Raising a lower bound for paired electrons, a few operators at a time: 6 electrons in 9 orbitals of disulfur monoxide with its O–S2 bond stretched to 1.65 Å

Disulfur monoxide (OS₂, SMILES O=S=S, with its heavy atoms numbered from the left), with its O–S2 bond stretched from 1.45 to 1.65 Å. Bond lengths in Å: S2–S3 1.91. We keep 6 electrons in 9 localized RHF/cc-pVDZ orbitals, and freeze the other 34. Filled in the mean field: 1 = σ(S2–S3), 2 = π(S2–S3), 3 = π(O–S2). Empty: 4 = π*(O–S2–S3), 5 = σ*(S2–S3), 6 = outer π(O–S2), 7 = outer σ(S2–S3), 8 = outer σ(O–S2–S3), 9 = outer π(S2–S3). Outer orbitals lie beyond the valence shells.

We keep only the states in which every orbital is empty or holds a pair (seniority zero), so that each orbital is a pseudospin. Let b_p remove the pair from orbital p, and n_p = b_p†b_p. Operators on different orbitals commute, b_p b_p = 0 and b_p b_p† = 1 − n_p. Then H = Σ ε_p n_p + Σ_(p<q) [V_pq n_p n_q + K_pq (b_p†b_q + b_q†b_p)], where ε is the energy of a pair, V the repulsion of two pairs and K the exchange integral. It is defined by these rounded values, in millihartree, and any others are zero.
ε1 = −5051, ε2 = −3878, ε3 = −3535, ε4 = −3496, ε5 = −3332, ε6 = −2034, ε7 = −2560, ε8 = −2029, ε9 = −1886
V12 = 1599, V13 = 1067, V14 = 1416, V15 = 1676, V16 = 1360, V17 = 1612, V18 = 1448, V19 = 1475, V23 = 927, V24 = 1160, V25 = 1436, V26 = 1141, V27 = 1352, V28 = 1262, V29 = 1290, V34 = 1196, V35 = 1056, V36 = 1605, V37 = 1015, V38 = 1165, V39 = 1022, V45 = 1317, V46 = 1294, V47 = 1271, V48 = 1231, V49 = 1198, V56 = 1253, V57 = 1421, V58 = 1335, V59 = 1311, V67 = 1231, V68 = 1166, V69 = 1142, V78 = 1295, V79 = 1299, V89 = 1133
K12 = 45, K13 = 2, K14 = 11, K15 = 97, K16 = 26, K17 = 59, K18 = 39, K19 = 22, K23 = 18, K24 = 92, K25 = 20, K26 = 30, K27 = 51, K28 = 41, K29 = 35, K34 = 104, K35 = 4, K36 = 76, K37 = 8, K38 = 31, K39 = 15, K45 = 18, K46 = 59, K47 = 27, K48 = 36, K49 = 38, K56 = 15, K57 = 29, K58 = 22, K59 = 35, K67 = 7, K68 = 59, K69 = 25, K78 = 7, K79 = 7, K89 = 69

E₀ is the lowest energy of this H for 3 pairs. Leaving out states can only raise the energy, so a lower bound for this H is not one for the whole active space. ⟨H⟩ is linear in the moments, the expectation values of normal-ordered products. As H is real, we can take the state to be real, so that a product and its adjoint have the same moment. Minimizing ⟨H⟩ over all values of the moments that meet a chosen set of necessary conditions is a semidefinite program, and gives a lower bound (the moment or sum-of-squares hierarchy, or bootstrap).

The conditions that we impose are:
- Products of occupations have the moments of some probability distribution over determinants with 3 pairs. Any other moment has the box bounds ±0.5.
- The square O†O has ⟨O†O⟩ ≥ 0 for every real combination O of the operators in a chosen basis, so that their moment matrix ⟨A†B⟩ is positive semidefinite. The basis can hold products of b, b† and n on up to two orbitals. The matrix has a block for each change in the number of pairs: b (with nb), b† (with nb†), b†b (with 1, n and nn), bb and b†b†. A moment enters the program when it first appears in H or in a condition, so a larger basis can bring new unknowns. So we test a candidate on the known part of its matrix, leaving out the operators whose products with it are new moments.

This H is small enough to diagonalize, so we do that first. To make a trial state, we take the main kets of the exact lowest state, and optimize and round their amplitudes. This trial state, which we don't normalize, gives an upper bound. Its kets list the orbitals that hold a pair.
ψ = 200|1 2 3⟩ − 34|1 3 4⟩ − 30|1 2 4⟩ − 12|2 3 5⟩ − 7|1 2 6⟩ − 6|1 3 7⟩ − 5|2 3 7⟩ − 3|1 3 5⟩ − 3|1 3 8⟩ − 3|2 3 8⟩ − 3|1 3 9⟩ + 2|2 4 5⟩ + 2|3 4 5⟩ − 2|1 3 6⟩ − 2|2 3 6⟩ + 2|1 4 6⟩ − 2|1 2 8⟩ + |1 4 7⟩ + |1 4 8⟩ − |2 3 9⟩
Its energy is U ≈ −8916.687, and its correlation energy, counted from its first ket, is 46. The orbitals hold 1.99, 1.94, 1.95, 0.10, 0.01, 0.00, 0.00, 0.00 and 0.00 electrons, each rounded separately. By the gap we mean U minus the lower bound, and by a gain or loss a rise or fall of the lower bound. We also use E₀ to judge our progress and decide when to stop.

We start with an empty basis. The bound is then −10150.

At each step we look for single operators or small groups that would rule out the current minimizer, and shortlist them, mainly by cheap estimates that use ψ. We try each candidate by solving again, and keep the one that raises the bound most per operator. Those that we show or work through are picked afterwards: the winner, and a sample that favours large gains and violations. Choices are made before rounding, and ties or very near ties are broken arbitrarily. Gains, losses and computed bounds follow from the rounded gaps, so a very small gain or loss shows as zero. Moments, matrix entries, weights and other diagnostics are each rounded from unrounded values, so they can disagree in the last digits, or show as zero when small. Numbers are computed in floating point unless they are called proved. Proved bounds are rounded outwards, and the windows between them come from the printed numbers, as do percentages. By the minimizer we mean the optimal moments, taken near their analytic centre if they aren't unique.

The dual solution is a certificate: it writes ⟨H⟩ as the bound plus nonnegative terms, such as weighted squares. A term's slack is its value in ψ, so the slacks add up to the gap and show where the bound, or ψ, falls short. In a tight certificate, an operator's square can therefore have a large weight only if the operator nearly annihilates ψ. A certificate's split into squares isn't unique, so squares that we quote in different places can come from different splits. In tables, O combines the new operators, and perhaps some already in the basis, so that its square has a negative average at the minimizer.

Step 1. The gap is 1233. We try 14 candidates, and show 9.
The off-diagonal moments that lower the minimizer's energy most, relative to ψ, are ⟨b1†b5⟩ = −0.5 (−0.06 in ψ; coefficient 194 in ⟨H⟩, counting every term with this moment), ⟨b3†b4⟩ = −0.5 (−0.14 in ψ; coefficient 208 in ⟨H⟩), ⟨b3†b6⟩ = −0.5 (−0.03 in ψ; coefficient 152 in ⟨H⟩) and ⟨b8†b9⟩ = −0.5 (0.00 in ψ; coefficient 138 in ⟨H⟩).
add | O | ⟨O†O⟩ | in ψ | gain
n8, b8†b9 | n8 + b8†b9 | −1.0 | <0.01 | 69
b3, b4, b6 | b4 + b6 + 0.6 b3 | −1.8 | 0.20 | 214
b4, b6, b8 | b4 + b6 + b8 | −3.0 | 0.07 | 154
b5, b8, b9 | b5 + b8 + b9 | −3.0 | 0.01 | 126
b6, b7, b8 | b6 + b7 + b8 | −3.0 | 0.01 | 73
b6, b7, b9 | b6 + b7 + b9 | −3.0 | 0.01 | 39
b6, b8, b9 | b6 + b8 + b9 | −3.0 | <0.01 | 153
b7, b8, b9 | b7 + b8 + b9 | −3.0 | 0.01 | 83
b1†, b2†, b5† | b1† + b2† + 0.6 b5† | −1.8 | 0.31 | 154
We keep b3, b4 and b6. To see why b4 and b3 go together, note that b4|1 2 4⟩ = b3|1 2 3⟩. These kets have amplitudes −30 and 200 in ψ, so they cancel in b4 + 0.15 b3. Its square averages to 0.028 in ψ, against 0.049 for b4 alone. The new certificate has b3 in the square of b4 + 0.73 b6 + 0.24 b3, with weight 430, and its cross terms with b3 supply all of the coefficient 152 of ⟨b3†b6⟩ in ⟨H⟩.

Step 2. The gap is 1019. We try 17 candidates, and show 8.
Terms with most slack, taking at most one from each block: 194(0.5 + ⟨b1†b5⟩) has 85; 138(0.5 + ⟨b8†b9⟩) has 69.
(a) The minimizer has ⟨b6†b8⟩ = −0.5 (0.00 in ψ; coefficient 118 in ⟨H⟩), ⟨b8†b9⟩ = −0.5 (0.00 in ψ; coefficient 138 in ⟨H⟩), ⟨b6†b9⟩ = −0.5 (0.00 in ψ; coefficient 50 in ⟨H⟩), ⟨n2⟩ = 0.95, ⟨n6⟩ = 0.00, ⟨n8⟩ = 0, ⟨n9⟩ = 0, ⟨b2†b6⟩ = −0.5, ⟨b2†b8⟩ = −0.5 and ⟨b2†b9⟩ = −0.5. For O = b6 + b8 + b9 + 0.7 b2,
⟨O†O⟩ = ⟨n6⟩ + ⟨n8⟩ + ⟨n9⟩ + 0.49⟨n2⟩ + 2⟨b6†b8⟩ + 2⟨b6†b9⟩ + 1.4⟨b2†b6⟩ + 2⟨b8†b9⟩ + 1.4⟨b2†b8⟩ + 1.4⟨b2†b9⟩ = 0.47 (diagonal) − 5.10 (cross terms) = −4.63, against 0.42 in ψ.
Adding b2, b8 and b9 would constrain ⟨b8†b9⟩, ⟨b2†b4⟩, ⟨b6†b8⟩, ⟨b2†b8⟩ and 8 more, whose box-bound terms have slack 69 + 62 + 59 + 40 + 227 = 457. They gain 468, and separately they gain 120, 125 and 77.
(b) For O = b6 + b8,
⟨O†O⟩ = ⟨n6⟩ + ⟨n8⟩ + 2⟨b6†b8⟩ = 0.00 + 0.00 − 1.00 = −1.00, against less than 0.01 in ψ.
Adding b8 would constrain ⟨b6†b8⟩, ⟨b4†b8⟩ and ⟨b3†b8⟩, whose box-bound terms have slack 59 + 36 + 30 = 125. It gains 125.
(c) The minimizer has ⟨n8n9⟩ = 0. For O = n8 + b8†b9,
⟨O†O⟩ = ⟨n8⟩ + [⟨n9⟩ − ⟨n8n9⟩] + 2⟨b8†b9⟩ = 0.00 + 0.00 − 1.00 = −1.00, against less than 0.01 in ψ.
Adding n8 and b8†b9 would constrain ⟨b8†b9⟩, whose box-bound term has slack 69. They gain 69.
Gains from other candidates: b2 and b8 → 286; b5, b8 and b9 → 366; b8 and b9 → 272; b9 → 77; n8b9† and n9b8† → 69.
We keep b2, b8 and b9. Note that b4|1 3 4⟩ = b2|1 2 3⟩. These kets have amplitudes −34 and 200 in ψ, so they cancel in b4 + 0.17 b2. Its square averages to 0.022 in ψ, against 0.049 for b4 alone. The new certificate has b2 in the square of b4 + 0.45 b8 + 0.38 b9 + 0.2 b2 + …, with weight 456, and its cross terms with b2 supply all of the coefficient 184 of ⟨b2†b4⟩ in ⟨H⟩.

Step 3. The gap is 551. We try 15 candidates, and show 9.
Terms with most slack: 194(0.5 + ⟨b1†b5⟩) has 85; 118(0.5 + ⟨b1†b7⟩) has 56.
Off the diagonal, the energy is lowered most by ⟨b1†b5⟩ = −0.5 (−0.06 in ψ; coefficient 194 in ⟨H⟩), ⟨b1†b7⟩ = −0.5 (−0.02 in ψ; coefficient 118 in ⟨H⟩), ⟨b2†b7⟩ = −0.5 (−0.03 in ψ; coefficient 102 in ⟨H⟩) and ⟨b1†b2⟩ = −0.5 (0.00 in ψ; coefficient 90 in ⟨H⟩).
The minimizer has ⟨b1†b5⟩ = −0.5 (−0.06 in ψ; coefficient 194 in ⟨H⟩), ⟨n1⟩ = 1, ⟨n5⟩ = 0 and ⟨n1n5⟩ = 0. For O = n5b1† + 0.4 n1b5†,
⟨O†O⟩ = [⟨n5⟩ − ⟨n1n5⟩] + 0.16[⟨n1⟩ − ⟨n1n5⟩] + 0.8⟨b1†b5⟩ = 0.00 + 0.16 − 0.40 = −0.24, against 0.12 in ψ.
Adding n1b5† and n5b1† would constrain ⟨b1†b5⟩, whose box-bound term has slack 85. They gain 91.
Other candidates:
add | O | ⟨O†O⟩ | in ψ | gain
n1, b1†b5 | b1†b5 + 0.4 n1 | −0.24 | 0.12 | 91
b1 | b8 + b9 + 0.7 b1 | −0.91 | 0.46 | 100
b1, b5, b7 | b5 + b7 + b9 + 0.6 b1 | −4.4 | 0.26 | 494
b5 | b5 + b9 | −1.0 | 0.01 | 114
b5, b7 | b5 + b7 + b9 | −3.0 | 0.01 | 248
b7 | b7 + b9 | −1.0 | <0.01 | 105
n3b2 | b2 − 0.9 n3b2 − 0.4 b3 | −0.23 | 0.17 | 2
b5†, n5b1† | n5b1† + 0.4 b5† | −0.24 | 0.12 | 91
We keep b1, b5 and b7.

Step 4. The gap is 56.8. We try 26 candidates, and show 8.
Terms with most slack: 72(0.5 + ⟨b1†b2⟩) has 36.
Off the diagonal, the energy is lowered most by ⟨b1†b2⟩ = −0.5 (0.00 in ψ; coefficient 90 in ⟨H⟩), ⟨b3†b4⟩ = −0.30 (−0.14 in ψ; coefficient 208 in ⟨H⟩) and ⟨b2†b4⟩ = −0.26 (−0.16 in ψ; coefficient 184 in ⟨H⟩).
The minimizer has ⟨b1†b2⟩ = −0.5 (0.00 in ψ; coefficient 90 in ⟨H⟩), ⟨b2†b3⟩ = 0.5 (0.02 in ψ; coefficient 36 in ⟨H⟩), ⟨b1†b3⟩ = 0.43 (0.00 in ψ; coefficient 4 in ⟨H⟩), ⟨n1⟩ = 1, ⟨n2⟩ = 0.88 and ⟨n3⟩ = 1.00. For O = b1† + b2† − b3†,
⟨O†O⟩ = [1 − ⟨n1⟩] + [1 − ⟨n2⟩] + [1 − ⟨n3⟩] + 2⟨b1†b2⟩ − 2⟨b1†b3⟩ − 2⟨b2†b3⟩ = 0.00 + 0.12 + 0.00 − 1.00 − 0.86 − 1.00 = −2.74, against 0.01 in ψ.
Adding b1†, b2† and b3† would constrain ⟨b1†b2⟩ and ⟨b2†b3⟩, whose box-bound terms have slack 36 + 1 = 37. They gain 42.0.
Other candidates:
add | O | ⟨O†O⟩ | in ψ | gain
n1, b1†b2, n1n2 | b1†b2 + 0.7 n1 − 0.5 n1n2 | −0.60 | 0.060 | 37.6
n1b2 | b2 − 0.9 n1b2 + 0.4 b1 | −0.23 | 0.17 | 36.0
n2b1 | b1 − 0.9 n2b1 + 0.5 b2 | −0.15 | 0.28 | 11.7
n3b2 | b2 − 0.9 n3b2 − 0.4 b3 | −0.23 | 0.17 | 2.5
n3b4 | b4 − 0.7 n3b4 + 0.3 b3 | −0.081 | 0.026 | 6.7
b1†, b2† | b1† + 0.9 b2† | −0.80 | 0.032 | 37.6
n1b2†, n2b1† | n2b1† + 0.9 n1b2† | −0.80 | 0.031 | 37.6
We keep n1b2. Note that n1b2|1 2 3⟩ = b2|1 2 3⟩. So this ket of ψ is annihilated by n1b2 − b2. Its square averages to 0.004 in ψ, against 1.0 for n1b2 alone. The new certificate has n1b2 in the square of b2 − n1b2 + 0.05 b1 + …, with weight 755.

If a square averages to −v at the minimizer, forcing it up to zero should raise the bound by about kv²/2, where k is its stiffness. A new operator often gains more than that, since it allows other squares too. One extra solve gives the stiffness of every square: 1/k = gᵀ(∇²Φ)⁻¹g, where g is the gradient of that average with respect to the independent moments, and Φ = −μ Σ log det is the interior-point solver's barrier, summed over the blocks and scalar inequalities, at the central path's point with μ = gap/200. These estimates can be a poor guide, so we leave them out at steps where box bounds account for much of the gap, and out of a step's table, or its set of worked examples, if that has an estimate far above the gap.

Step 5. The gap is 20.80. We try 31 candidates, and show 6.
The minimizer has ⟨n1b2†b3⟩ = 0.5 (0.02 in ψ; coefficient 0 in ⟨H⟩), ⟨n1⟩ = 1.00, ⟨n2⟩ = 0.87, ⟨n1n2⟩ = 0.87 and ⟨n2n3⟩ = 0.87. For O = n2b3† − 0.9 n1b2†,
⟨O†O⟩ = [⟨n2⟩ − ⟨n2n3⟩] + 0.81[⟨n1⟩ − ⟨n1n2⟩] − 1.8⟨n1b2†b3⟩ = 0.00 + 0.11 − 0.90 = −0.79, against 0.002 in ψ.
Adding n1b2† and n2b3† would give the enlarged matrix the lowest eigenvalue −0.44, whose eigenvector's square has stiffness 210, which suggests a gain of 20. They gain 2.67.
Other candidates:
add | lowest eigenvector of the enlarged matrix | eigenvalue −v | eigenvector's square in ψ | k | kv²/2 | gain
b2†b1, b3†b1 | 0.8 b3†b1 − 0.7 b2†b1 | −0.44 | 0.001 | 210 | 20 | 2.72
n3b2 | 0.7 n3b2 − 0.5 n1b2 − 0.4 b2 + 0.4 b3 | −0.15 | 0.14 | 540 | 6.1 | 2.58
n3b4 | 0.8 b4 − 0.6 n3b4 + 0.2 b3 | −0.050 | 0.015 | 7200 | 9.0 | 6.64
b1†, n1b2†, n1b3† | 0.7 n1b3† − 0.5 b1† − 0.5 n1b2† | −0.70 | 0.003 | 150 | 37 | 5.90
n1b3†, n3b1† | 0.7 n1b3† − 0.7 n3b1† | −0.50 | 0.013 | 140 | 18 | 1.54
We keep n3b4.

Step 6. The gap is 14.16. We try 31 candidates, and show 8.
Terms with most slack: the square of b2 − 0.93 n1b2 + 0.71 b5 + 0.37 b7 + … with weight 484 has 7.8.
The minimizer has ⟨b1†b3⟩ = 0.5 (0.00 in ψ; coefficient 4 in ⟨H⟩), ⟨n1⟩ = 1.00, ⟨n3⟩ = 0.99 and ⟨n1n3⟩ = 0.99. For O = b3 − 0.9 n1b3 − 0.4 b1,
⟨O†O⟩ = ⟨n3⟩ + 0.81⟨n1n3⟩ + 0.16⟨n1⟩ − 1.8⟨n1n3⟩ − 0.8⟨b1†b3⟩ = 0.99 + 0.80 + 0.16 − 1.78 − 0.40 = −0.23, against 0.17 in ψ.
Adding n1b3 would bring in 6 new moments, and give eigenvalue −0.12 and stiffness 890, so we expect 6.4. It gains 1.52.
Other candidates:
add | eigenvector | −v | in ψ | k | kv²/2 | gain
n1, b1†b3, n1n3 | 0.7 b1†b3 − 0.6 n1 + 0.4 n1n3 | −0.38 | 0.032 | 290 | 21 | 1.55
n1b5 | 0.8 b5 − 0.5 n1b5 + 0.1 b1 + … | −0.0090 | 0.0026 | 60000 | 2.4 | 1.69
n2b1 | 0.6 b2 − 0.6 n1b2 + 0.4 b1 − 0.4 n2b1 | −0.018 | 0.0074 | 9500 | 1.5 | 2.02
n2b3 | 0.7 b3 − 0.6 n2b3 + 0.4 n3b4 + 0.3 b2 + … | −0.095 | 0.10 | 64 | 0.29 | 0.87
n3b1 | 0.7 b1 − 0.6 n3b1 − 0.4 b3 − 0.2 n1b2 + … | −0.14 | 0.16 | 400 | 3.9 | 1.52
b3†, n3b1† | 0.7 n3b1† − 0.7 b3† | −0.50 | 0.013 | 190 | 24 | 1.55
n1b3†, n3b1† | 0.7 n3b1† − 0.7 n1b3† | −0.50 | 0.013 | 190 | 24 | 1.55
We keep n2b1. The new certificate has n2b1 in the square of b2 − n1b2 + 0.06 b1 − 0.06 n2b1, with weight 677.

Step 7. The gap is 12.14. We try 31 candidates, and show 9.
(a) The minimizer has ⟨b1†b3⟩ = 0.5 (0.00 in ψ; coefficient 4 in ⟨H⟩), ⟨n1⟩ = 1.00 and ⟨n3⟩ = 0.99. For O = b1† − b3†,
⟨O†O⟩ = [1 − ⟨n1⟩] + [1 − ⟨n3⟩] − 2⟨b1†b3⟩ = 0.00 + 0.01 − 1.00 = −0.99, against 0.03 in ψ.
Adding b1† and b3† would give eigenvalue −0.49 and stiffness 150, so we expect 18, except that a gain can't exceed the gap. They gain 1.55.
(b) The minimizer has ⟨n1n5⟩ = 0.015 (0.000 in ψ), ⟨b1†b5⟩ = −0.123 (−0.06 in ψ; coefficient 194 in ⟨H⟩) and ⟨n5⟩ = 0.015. For O = b5 − 0.6 n1b5 + 0.1 b1,
⟨O†O⟩ = ⟨n5⟩ + 0.36⟨n1n5⟩ + 0.01⟨n1⟩ − 1.2⟨n1n5⟩ + 0.2⟨b1†b5⟩ = 0.0150 + 0.0054 + 0.0100 − 0.0180 − 0.0246 = −0.0122, against 0.0016 in ψ.
Adding n1b5 would bring in 7 new moments, and give eigenvalue −0.0092 and stiffness 68000, so we expect 2.9. It gains 4.64.
Gains from other candidates: n1 and b1†b3 → 1.53; n1, b1†b3 and n1n3 → 1.55; n1b3 → 1.55; n1b4 → 1.27; n2b5 → 4.46; b3† and n3b1† → 1.55; n1b3† and n3b1† → 1.55.
We keep n1b5.

Step 8. The gap is 7.50. We try 32 candidates, and show 9.
(a) The minimizer has ⟨b1†b3⟩ = 0.5 (0.00 in ψ; coefficient 4 in ⟨H⟩), ⟨n1⟩ = 1.00, ⟨n3⟩ = 0.99 and ⟨n1n3⟩ = 0.99. For O = n1b3† − n3b1†,
⟨O†O⟩ = [⟨n1⟩ − ⟨n1n3⟩] + [⟨n3⟩ − ⟨n1n3⟩] − 2⟨b1†b3⟩ = 0.01 + 0.00 − 1.00 = −0.99, against 0.03 in ψ.
Adding n1b3† and n3b1† gains 1.57.
(b) The minimizer has ⟨n2b1†b3⟩ = 0.5 (0.00 in ψ; coefficient 0 in ⟨H⟩) and ⟨n1n2⟩ = 0.96. For O = b3 − 0.9 n1b3 − 0.5 n2b1,
⟨O†O⟩ = ⟨n3⟩ + 0.81⟨n1n3⟩ + 0.25⟨n1n2⟩ − 1.8⟨n1n3⟩ − ⟨n2b1†b3⟩ = 0.99 + 0.80 + 0.24 − 1.78 − 0.50 = −0.25, against 0.26 in ψ.
Adding n1b3 would bring in 5 new moments. It gains 1.55.
(c) The minimizer has ⟨b3†b5⟩ = −0.027 (0.000 in ψ; coefficient 8 in ⟨H⟩), ⟨n1⟩ = 0.995, ⟨n3⟩ = 0.989, ⟨n5⟩ = 0.005, ⟨n1n3⟩ = 0.989, ⟨n1n5⟩ = 0.000 and ⟨n1b3†b5⟩ = 0.008. For O = b1†b5† + 0.9 b1†b3†,
⟨O†O⟩ = [1 − ⟨n1⟩ − ⟨n5⟩ + ⟨n1n5⟩] + 0.81[1 − ⟨n1⟩ − ⟨n3⟩ + ⟨n1n3⟩] + 1.8[⟨b3†b5⟩ − ⟨n1b3†b5⟩] = 0.000 + 0.004 − 0.063 = −0.059, against 0.0010 in ψ.
Adding b1†b3† and b1†b5† gains 1.20.
Gains from other candidates: n1, b1†b3 and n1n3 → 1.57; n3b1 → 1.53; b1† and b3† → 1.55; b1†, n1b3† and n3b1† → 1.57; b3† and n3b1† → 1.57; n3b1† and n2b3† → 1.01.
We keep n1b3. Note that n1b3|1 2 3⟩ = b3|1 2 3⟩. So this ket of ψ is annihilated by n1b3 − b3. Its square averages to 0.004 in ψ, against 1.0 for n1b3 alone. The new certificate has n1b3 in the square of n1b3 − 0.97 b3 + 0.47 n3b4 + 0.09 n1b2 + …, with weight 94.

Step 9. The gap is 5.95. We try 30 candidates, and show 5.
add | eigenvector | −v | in ψ | k | kv²/2 | gain
n2b3 | 0.7 n2b3 − 0.4 n3b4 − 0.4 b3 − 0.4 n1b3 + … | −0.091 | 0.10 | 45 | 0.19 | 0.55
n3b2 | 0.8 n3b2 − 0.4 n1b2 − 0.4 b2 − 0.2 b3 + … | −0.087 | 0.12 | 39 | 0.15 | 0.29
n1b3†, n3b2† | 0.7 n1b3† + 0.7 n3b2† | −0.34 | 0.050 | 10 | 0.58 | 0.49
n2b3†, n3b2† | 0.7 n2b3† + 0.7 n3b2† | −0.34 | 0.050 | 10 | 0.58 | 0.49
b2†b3†, b3†b4† | 0.7 b3†b4† − 0.7 b2†b3† | −0.038 | 0.0011 | 1500 | 1.1 | 0.57
We keep n2b3.

Step 10. The gap is 5.40. We try 30 candidates, and show 7.
add | eigenvector | −v | in ψ | k | kv²/2 | gain
b3†b1, b4†b1 | b3†b1 + 0.2 b4†b1 | −0.0052 | 0.0014 | 44000 | 0.59 | 0.26
n1b4 | 0.8 n1b4 + 0.5 b4 + 0.1 n1b2 + 0.1 b2 + … | −0.0066 | 0.0055 | 21000 | 0.46 | 0.23
n2b6 | 0.8 n2b6 + 0.5 b6 + 0.03 n2b3 + … | −0.0024 | 0.00005 | 180000 | 0.52 | 0.35
n2b7 | 0.9 n2b7 + 0.5 b7 + 0.03 n2b1 + … | −0.0024 | 0.00046 | 160000 | 0.46 | 0.51
n2b8 | 0.9 n2b8 + 0.5 b8 + … | −0.00087 | 0.000081 | 580000 | 0.22 | 0.19
n3b2 | 0.7 b4 + 0.7 n3b4 + 0.3 n3b2 − 0.2 n1b2 + … | −0.0013 | 0.0014 | 50000 | 0.04 | 0.04
n1b3†, n1b4† | n1b3† + 0.2 n1b4† | −0.0052 | 0.0014 | 44000 | 0.59 | 0.26
We keep n2b7. Note that n2b7|2 3 7⟩ = n2b1|1 2 3⟩. These kets have amplitudes −5 and 200 in ψ, so they cancel in n2b7 + 0.025 n2b1. Its square averages to 0.000014 in ψ, against 0.00059 for n2b7 alone. The new certificate has n2b7 in the square of n2b7 − 0.43 b7 + 0.03 n2b1 + …, with weight 3290.

With 16 operators added, the bound is −8921.58 and the gap is 4.89. We stop here to keep the program small.

To see which of the first 9 choices still matter, we take each out of the final basis in turn:
operators | gain when added | loss if removed now
b3, b4, b6 | 214 | 663
b2, b8, b9 | 468 | 714
b1, b5, b7 | 494 | 539
n1b2 | 36.0 | 15.34
n3b4 | 6.64 | 6.88
n2b1 | 2.02 | 5.43
n1b5 | 4.64 | 4.83
n1b3 | 1.55 | 1.41
n2b3 | 0.55 | 0.54

A cheaper search takes the candidate with the highest score per operator at each step, without trying the others. Let −v be the lowest eigenvalue that the candidate's block would have at the minimizer, and s the average in ψ of that eigenvector's square. From the same start, each score picks up to 13 operators, and stops sooner if it finds no candidate that fits. These are its picks, and the gap after each:
By the violation v: b4, b5 and b6 → 1141; b7 → 1078; b8 → 954; b9 → 780; b1 → 542; b2 → 286.1; b3 → 56.8; b1†, b2† and b3† → 14.81; b4† → 9.59.
By the relative violation v/(v + s): n8 and b8†b9 → 1164; b8†b6 → 1105; b6†b9 → 1080; b8†b7 → 1073; b7†b9 → 1066; b7†b6 → 1059; b8†b5 → 1037; b5†b9 → 1002; b5†b6 → 987; b5†b7 → 958; b8†b4 → 922; b4†b9 → 884.
By their product v²/(v + s): b6, b8 and b9 → 1080; b7 → 1059; b5 → 958; b4 → 780; b2 → 532; b3 → 303; b1 → 56.8; b1†, b2† and b3† → 14.81; b4† → 9.59.
The search above left 7.50 after 13 operators.

The sum-of-squares certificate for the conditions that we chose, rounded to rational numbers and verified in exact arithmetic, proves E₀ ≥ −8921.58. These are some of its main squares:
weight | operator | slack
3353 | n2b7 − 0.43 b7 + 0.03 n2b1 + … | 0.09
1912 | b9 + 0.04 b8 + … | 0.11
1773 | b8 + 0.03 b6 + … | 0.14
1743 | b6 + 0.04 b3 + 0.03 b4 + … | 0.07
1735 | n1b5 − 0.67 b5 − 0.06 b3 + 0.06 n1b3 + … | 0.11
796 | b7 + 0.04 b1 + 0.04 b2 + 0.04 b5 + … | 0.10

With the trial state, we have proved −8921.58 ≤ E₀ ≤ −8916.68, a window of 4.90, or 11% of ψ's correlation energy. Our earlier diagonalization gave E₀ ≈ −8917.04, so the lower bound is off by 4.54 and the upper by 0.36.